Rydberg blockade on a ring of 27, at detuning Δ = 3

27 atoms are numbered around a ring, and atoms up to three places apart are blockaded. No such pair may be doubly excited. In units of half the Rabi frequency, H = −Σ σˣᵢ − Δk on the allowed configurations, where k counts excited atoms and Δ = 3. Bound the lowest energy E₀.

Bounds, including those on Hψ/ψ, ⟨k⟩ and the cliques' levels, are rounded outwards (lower ones down, upper ones up). Widths come from the printed bounds.

Keeping the blockade only inside the cliques {1,2,3,4}, {5,6,7}, {8,9,10,11}, {12,13,14,15}, {16,17,18,19}, {20,21,22,23}, {24,25,26,27} enlarges the space, which can only lower the energy. Each clique is then a superatom whose drive grows as √size, with lowest level −(3 + √(9 + 4×4))/2 = −4 and −(3 + √(9 + 4×3))/2 > −3.792, so E₀ ≥ −6×4 − 3.792 = −27.792.

Off-diagonal elements are ≤ 0, so E₀ ≥ min Hψ/ψ for any ψ > 0 (Barta). The N(k) configurations with k excitations leave at most F(k) atoms free to be excited. Take ψ = 0.91ᵏ. Then Hψ/ψ (last column) is lowest for an excited set that leaves the most free:
k | N | such a set | its free atoms | F | −k/0.91 − 3k − 0.91F ≥
0 | 1 | {} | {1…27} | 27 | −24.57
1 | 27 | {1} | {5…24} | 20 | −22.3
2 | 270 | {1,5} | {9…24} | 16 | −22.76
3 | 1224 | {1,5,9} | {13…24} | 12 | −23.22
4 | 2457 | {1,5,9,13} | {17…24} | 8 | −23.68
5 | 1782 | {1,5,9,13,17} | {21,22,23,24} | 4 | −24.14
6 | 252 | {1,5,9,13,17,21} | {} | 0 | −24.6
So this ψ gives E₀ ≥ −24.60. From above, ψ = 1.2ᵏ weights the rows by N×1.44ᵏ ≈ 1, 38.9, 560, 3655, 10,565, 11,034, 2247. The unrounded weights give ⟨k⟩ ≥ 4.378, so E₀ ≤ −(3 + 2/1.2)⟨k⟩ ≤ −20.43.

Now let ψ be any function of k. Barta gives E₀ ≥ −24.01 if every ratio r(k) = ψ(k+1)/ψ(k) has F(k)r(k) ≤ 24.01 − 3k − k/r(k−1). Rounding each down:
  r(0) = 24.01/27 → 0.889
  r(1) = (24.01 − 3 − 1/0.889)/20 → 0.994
  r(2) = (24.01 − 6 − 2/0.994)/16 → 0.999
  r(3) = (24.01 − 9 − 3/0.999)/12 → 1
  r(4) = (24.01 − 12 − 4/1)/8 → 1.001
  r(5) = (24.01 − 15 − 5/1.001)/4 → 1.003
and finally 24.01 − 18 − 6/1.003 ≈ 0.028 ≥ 0. This is a tridiagonal eigenproblem with squared off-diagonals (k+1)F(k) = 27, 40, 48, 48, 40, 24. Rayleigh's upper bound replaces F(k) by its mean (k+1)N(k+1)/N(k), giving 27, 2²×270/27 ≈ 40.0, 3²×1224/270 ≈ 40.8, 4²×2457/1224 ≈ 32.1, 5²×1782/2457 ≈ 18.1, 6²×252/1782 ≈ 5.09.

Barta's and Rayleigh's bounds, each optimized separately, with parameters counted after symmetry and widths relative to the 3.5505 that driving provably gains below −18:
  ψ(k), from the two tridiagonal eigenvalues (6 parameters): [−24.0002, −20.6706], 94%
  × a factor per free atom (7 parameters): [−22.4990, −21.2679], 35%
  × pair factors at distance 2 in the blockade graph (9 parameters): [−22.0115, −21.3697], 18%
  eigenvector (all 6013 configurations): [−21.5506, −21.5505]

Eigenvectors also give E₀ ≥ −20.3224 at Δ = 2.75 and −22.8154 at 3.25. By concavity in Δ, the ground state's ⟨k⟩ lies between 4(21.5505 − 20.3224) = 4.9124 and 4(22.8154 − 21.5505) = 5.0596.